A strict-correlation bound on the ground state of four electrons hopping on 8 sites of a body-centred cubic lattice

A finite lattice model has four spin-polarized electrons, at most one per site. With coordinates in units of 1/√3, the sites are A (0,2,0), B (1,3,1), C (3,3,1), D (2,0,2), E (0,2,2), F (2,2,2), G (1,1,3), H (3,1,3). The Coulomb pair energy 60/r is rounded to w = 60, 52, 37, 31, 30, 24 at squared distances r² = 1, 4/3, 8/3, 11/3, 4, 19/3. An attraction −w to each of B, F and G (−90 on the site itself) gives the rounded site energies v = A −128, B −187, C −142, D −143, E −172, F −210, G −187, H −142. With n_i counting the particles on site i, the Hamiltonian is Ĥ = T + Σ v_i n_i + W, where W is the total repulsion and T hops with amplitude −t = −10 along the bonds AB, BE, BF, CF, DG, DH, EG, FG, FH. E₀ is its lowest eigenvalue.

Bounds are rounded outwards (lower ones down, upper ones up). Gaps come from the printed numbers.

The pair energies are
   B  C  D  E  F  G  H
A 60 31 30 52 37 31 24
B    52 31 60 60 37 30
C       31 31 60 30 37
D          37 52 60 60
E             52 60 31
F                60 60
G                   52

Upper bounds. Without hopping, a best configuration (list of occupied sites) is ABFG, with repulsion 60 + 37 + 31 + 60 + 37 + 60 = 285 and site energy −712, so E₀ ≤ −427. A trial vector from diagonalizing 70 states gives E₀ ≤ −459.65, with ⟨n⟩ = A 0.10, B 0.84, C 0.40, D 0.42, E 0.35, F 0.65, G 0.74, H 0.49 (rounding makes them total 3.99). Gaps are relative to the 32.65 that hopping gains.

Lower bounds. For any potential u, Ĥ = (T + Σ (v_i + u_i) n_i) + (W − Σ u_i n_i). The first part describes free fermions, and is at least the sum of its lowest filled levels, which are rounded down here. The second is classical, and is at least its minimum over the 70 configurations.
1. Take u = 0. The filled levels sum to −219.97 − 190.70 − 188.96 − 163.48 = −763.11. The classical minimum is 205, at ACGH. So E₀ ≥ −558.11 (gap 302%).
2. Take u = −v, which leaves bare hopping. The filled levels sum to −25.77 − 12.55 − 7.98 − 3.89 = −50.19. The classical minimum is 285 − 712 = −427, at ABFG (tied with BCFG, BDFG, BEFG and BFGH). So E₀ ≥ −477.19 (gap 54%).
3. Take the mean field of the trial occupations, Σ_{j≠i} w_ij ⟨n_j⟩, rounded and shifted: u = (10, 0, 8, 20, 35, 50, 15, 14). The filled levels sum to −194.73 − 178.87 − 159.61 − 135.15 = −668.36. The classical minimum is 212 − 73 = 139, at ACDE (tied with ACEH). So E₀ ≥ −529.36 (gap 214%).
4. Maximize over u, which is Kohn–Sham theory with the strictly correlated functional, and round: u = (0, 41, 12, 22, 44, 73, 52, 21). The filled levels sum to −161.86 − 146.68 − 139.26 − 129.81 = −577.61. The classical minimum is 249 − 137 = 112, at ACFG (tied with BCGH, BDEF, BDFG, BEGH, BFGH, CDEF, CEFG and CEGH). So E₀ ≥ −465.61 (gap 18%).

Before u is rounded, mixtures of the free ground states and of the classical minima share one density, A 0.23, B 0.76, C 0.52, D 0.37, E 0.46, F 0.60, G 0.65, H 0.40 (uncertified; rounding makes them total 3.99). The determinant of the filled levels is itself a trial state, with energy at most −456.0. The gap of 5.96 has two sources: the trial vector lies 1.99 above step 4's sum of levels and 3.97 above its classical minimum. Eight of the vector's likeliest configurations are
configuration | repulsion W | Σu | W − Σu above its minimum | probability
BFGH | 60 + 37 + 30 + 60 + 60 + 52 = 299 | 187 | 0 | 0.167
BDFG | 31 + 60 + 37 + 52 + 60 + 60 = 300 | 188 | 0 | 0.151
BCGH | 52 + 37 + 30 + 30 + 37 + 52 = 238 | 126 | 0 | 0.130
BDEF | 31 + 60 + 60 + 37 + 52 + 52 = 292 | 180 | 0 | 0.086
BCDG | 52 + 31 + 37 + 31 + 30 + 60 = 241 | 127 | 2 | 0.071
BEFH | 60 + 60 + 30 + 52 + 31 + 60 = 293 | 179 | 2 | 0.060
BCFG | 52 + 60 + 37 + 60 + 30 + 60 = 299 | 178 | 9 | 0.039
BCDE | 52 + 31 + 60 + 31 + 31 + 37 = 242 | 119 | 11 | 0.028

Changing the hopping, with u optimized anew and each gap relative to that hopping's gain:
t | E₀ ≥, with u = 0 | E₀ ≥, best u | E₀ ≤ | gap
1 | −551.1 | −428.646 | −428.360 | 21%
3 | −551.7 | −434.96 | −433.08 | 31%
10 | −558.2 | −465.61 | −459.65 | 18%
30 | −626.2 | −560.98 | −553.49 | 5.9%
100 | −960.9 | −909.71 | −901.18 | 1.8%